Vibrational levels v = 0 to 4 of ²⁰⁹Bi¹⁹F

The ³Σ⁻ state of ²⁰⁹Bi¹⁹F, not rotating and with electron spin ignored, is modelled in cm⁻¹ on the whole line by

H = −2.478 d²/dx² + V, V = 29460y² − 400y³ + 2200y⁴ − 600y⁵, y = 1 − e⁻ˣ < 1.

Here x = 1.6(r − 2.041) for a bond length r in Å, and the reduced mass 17.415 u gives the kinetic coefficient K = 2.478. V was fitted to B3LYP/def2-TZVPP energies from 1.83 to 2.38 Å (rms error 2 cm⁻¹ about its unrounded minimum) and made to keep a single well outside that range; the rounded numbers define H.

Enclose the eigenvalues E₀ < … < E₄. Could a single Morse curve have these 5 levels? All claims are about this model, not about experiment.

Bounds, including derived ones and any figure marked "at least", are rounded outwards (lower ones down, upper ones up). Unless stated otherwise, widths and differences come from the printed numbers.

A lower bound on E₄ from a trial function needs one on E₅ first. The Morse curve M = 29600(y − 0.0003)² − 4 lies under V, since V − M ≈ 3.997 + 17.76y − 140y² − 400y³ + 2200y⁴ − 600y⁵ is never negative for y ≤ 1 (Sturm's theorem). Its levels, 541.4972(v + ½) − 2.478(v + ½)² − 4, are lower bounds by the min–max principle: E₀ ≥ 266.1, E₁ ≥ 802.6, E₂ ≥ 1334.2, E₃ ≥ 1860.8, E₄ ≥ 2382.5 and E₅ ≥ 2899.2.

As trial functions take φ_v = exp(−(108.81 − v)x − 109.35e⁻ˣ) L_v^(217.62 − 2v)(218.7e⁻ˣ), with L a Laguerre polynomial. They are the eigenfunctions of a Morse curve close to 29630(y − 0.000366)², and their mean energies ε and variances σ² are rational. Kato's inequalities, ε − σ²/(β − ε) ≤ E_v ≤ ε + σ²/(ε − α) for E_(v−1) ≤ α < ε < β ≤ E_(v+1), pass each level's best bound so far to its neighbour. Going down, the first step is 2385.99521 − 12.048/(2899.2 − 2385.99521) for E₄. Going up from E₀ ≤ 269.7013, the first step is 805.56617 + 3.110/535.86487 for E₁.

v | ε | σ² | lower | upper
0 | 269.70128 | 1.750 | 269.6980 | 269.7013
1 | 805.56617 | 3.110 | 805.5603 | 805.5720
2 | 1336.91051 | 3.827 | 1336.9032 | 1336.9178
3 | 1863.72368 | 5.8044 | 1863.7125 | 1863.7347
4 | 2385.99521 | 12.048 | 2385.9717 | 2386.0183

Lehmann's method uses all functions at once: if (H − λ)(H − 2899.2) is negative on a j-dimensional space, at least j levels lie between λ and 2899.2, and as at most 5 lie below that, E_(5−j) > λ. Take exp(−(104.81 + k)x − 109.35e⁻ˣ) for k = 0, …, N − 1, which span φ₀ to φ₄ at N = 5. With Ritz values from above, the widths, in parts per million of the fundamental (535.9 cm⁻¹), are as follows. The first row is the table above, and the others are taken before rounding. Only the first row's time includes optimizing the exponents.

functions | E₀ | E₁ | E₂ | E₃ | E₄ | time
one each | 6.2 | 22 | 27 | 41 | 87 | 500 ms
N = 5 | 0.021 | 0.48 | 2.3 | 8.3 | 41 | 6 ms
N = 9 | <0.001 | <0.001 | <0.001 | <0.001 | 0.16 | 9 ms
N = 13 | <0.001 | <0.001 | <0.001 | <0.001 | <0.001 | 10 ms

Combining the same 5 functions divides the width by 300 for E₀, and by 2.1 for E₄. For v = 2, ε is provably below E_v (by 0.00020), so the mean alone would have been a false upper bound. The best of these enclosures for ²⁰⁹Bi¹⁹F, rounded outwards, are:

v | E_v | E_v − 2E_(v−1) + E_(v−2)
0 | [269.69880, 269.69881] | –
1 | [805.56563, 805.56564] | –
2 | [1336.91071, 1336.91072] | [−4.52177, −4.52173]
3 | [1863.72226, 1863.72227] | [−4.53355, −4.53351]
4 | [2385.98876, 2385.98877] | [−4.54507, −4.54503]

A Morse spectrum has equal second differences, so these levels are not one. Extrapolating it from the lowest three gives 6E₂ − 8E₁ + 3E₀ for v = 4. That lies in [2386.03554, 2386.03571], and is too high by at least 0.046 cm⁻¹.

Gaps and ratios use the printed bounds unless stated. Intermediate decimals and uncertified values are each rounded from full precision.